Quantum Max Cut on a gyroelongated triangular cupola

On 15 qubits, hᵢⱼ = (1 − SWAPᵢⱼ)/2 projects on a singlet. Bound the top eigenvalue λ of Σ hᵢⱼ over the 33 edges 1–2, 1–6, 1–7, 1–8, 1–13, 2–3, 2–8, 2–9, 2–13, 3–4, 3–9, 3–10, 3–14, 4–5, 4–10, 4–11, 4–14, 5–6, 5–11, 5–12, 5–15, 6–7, 6–12, 6–15, 7–8, 7–12, 8–9, 9–10, 10–11, 11–12, 13–14, 13–15, 14–15.

Bounds are rounded outwards (lower ones down, upper ones up). Percentages come from the printed bounds, and the share of λ that the matching achieves is rounded down.

Any state's score bounds λ from below. A maximum cut, {1,2,4,7,9,11,12,14,15} | {3,5,6,8,10,13}, misses 1–2, 1–7, 2–9, 3–10, 4–11, 4–14, 5–6, 7–12, 11–12, 14–15, and scores 23/2 as a product state. Singlets on the matching 1–13, 2–8, 3–14, 4–11, 5–15, 6–12, 9–10 leave 1/4 on the other edges, and score 7 + 26/4 = 13.5.

From above, a star of d edges has Σh ≤ (d+1)/2, so the positive parts of 2⟨h⟩ − 1 form a fractional matching. Its dual, yᵢ + yⱼ ≥ 1 with y = 1/2 on every vertex, gives λ ≤ (33 + 7.5)/2 = 20.25.

Squares of Hermitian operators are nonnegative, and expand by h² = h and {hᵢⱼ, hᵢₖ} = (hᵢⱼ + hᵢₖ − hⱼₖ)/2. Images are under the 6 symmetries generated by (1 2)(3 6)(4 5)(7 9)(10 12)(14 15) and (1 3 5)(2 4 6)(7 9 11)(8 10 12)(13 14 15).
  (4 − 2(h₁,₆ + h₁,₇ + h₁,₈) − h₁,₁₃)² = 16 − 7(h₁,₆ + h₁,₇ + h₁,₈) − 4h₁,₁₃ − 2(h₆,₇ + h₆,₈ + h₇,₈) − (h₆,₁₃ + h₇,₁₃ + h₈,₁₃), weight 11, 6 images
  (8 − 3(h₁,₈ + h₂,₈) − 4(h₇,₈ + h₈,₉))² = 64 − 22.5(h₁,₈ + h₂,₈) − 28(h₇,₈ + h₈,₉) − 4.5h₁,₂ − 6(h₁,₇ + h₁,₉ + h₂,₇ + h₂,₉) − 8h₇,₉, weight 10, 3 images
  (3 − 2(h₁,₂ + h₁,₁₃ + h₂,₁₃))² = 9 − 6(h₁,₂ + h₁,₁₃ + h₂,₁₃), weight 43, 3 images
  (3 − 2(h₁,₆ + h₁,₇ + h₆,₇))² = 9 − 6(h₁,₆ + h₁,₇ + h₆,₇), weight 24, 3 images
  (3 − 2(h₁₃,₁₄ + h₁₃,₁₅ + h₁₄,₁₅))² = 9 − 6(h₁₃,₁₄ + h₁₃,₁₅ + h₁₄,₁₅), weight 50
The weighted sum is ≥ 0, with constant 6×11×16 + 3×10×64 + 3×43×9 + 3×24×9 + 50×9 = 5235. Dropping non-edges, each coefficient of −h should reach 302:
  1–2, 3–4, 5–6: 10×4.5 + 43×6 = 303
  1–6, 2–3, 4–5: 2×11×7 + 24×6 = 298, short by 4 each
  1–7, 2–9, 3–9, 4–11, 5–11, 6–7: 11×7 + 11×2 + 10×6 + 24×6 = 303
  1–8, 2–8, 3–10, 4–10, 5–12, 6–12: 11×7 + 10×22.5 = 302
  1–13, 2–13, 3–14, 4–14, 5–15, 6–15: 11×4 + 43×6 = 302
  7–8, 7–12, 8–9, 9–10, 10–11, 11–12: 11×2 + 10×28 = 302
  13–14, 13–15, 14–15: 50×6 = 300, short by 2 each
Since h ≤ 1, λ ≤ (5235 + 18)/302 < 17.3941.

Diagonalization certifies 15.5401 ≤ λ ≤ 15.5402. Measured from the lower end, the stars are 30% off and these squares 12%. At level k of a hierarchy, a semidefinite program finds the best sum of squares of degree-k polynomials in Paulis or swaps:
  Pauli level 1 (22 moments): λ ≤ 21.1235, 36% off
  swap level 1 (736 moments, 0.3 s): λ ≤ 16.4566, 5.9% off
  Pauli level 2 (736 moments, 1 s): λ ≤ 16.1451, 3.9% off

Uncertified ⟨h⟩ at swap level 1 (in brackets, one of several top eigenstates, symmetrized), for one edge of each symmetry class: 0.32 (0.27) on 1–2, 0.64 (0.75) on 1–6, 0.38 (0.30) on 1–7, 0.43 (0.40) on 1–8, 0.58 (0.53) on 1–13, 0.63 (0.63) on 7–8, 0.49 (0.44) on 13–14. The relaxation puts 31.872 on the 105 pairs within {1…15}, where a total spin ≥ 1/2 allows (15 − 1)(15 + 3)/8 = 31.5. That constraint alone gives 16.2950, closing 18% of the gap.

Total spin 15/2 scores 0. For each lower total spin S, the top eigenvalue, and its bound from swap level 1 with ⟨hS²⟩ = S(S+1)⟨h⟩ imposed:
  S = 13/2, irrep [14,1], dimension 15 − 1 = 14: 3.5; bound 3.844
  S = 11/2, irrep [13,2], dimension 105 − 15 = 90: 6.853; bound 7.346
  S = 9/2, irrep [12,3], dimension 455 − 105 = 350: 9.693; bound 10.188
  S = 7/2, irrep [11,4], dimension 1365 − 455 = 910: 11.833; bound 12.490
  S = 5/2, irrep [10,5], dimension 3003 − 1365 = 1638: 13.631; bound 14.272
  S = 3/2, irrep [9,6], dimension 5005 − 3003 = 2002: 14.959; bound 15.540
  S = 1/2, irrep [8,7], dimension 6435 − 5005 = 1430: 15.540; bound 16.295
Only S = 1/2 has a bound reaching λ.

By the printed squares alone, the matching achieves 13.5/17.3941 ≥ 77.6% of λ.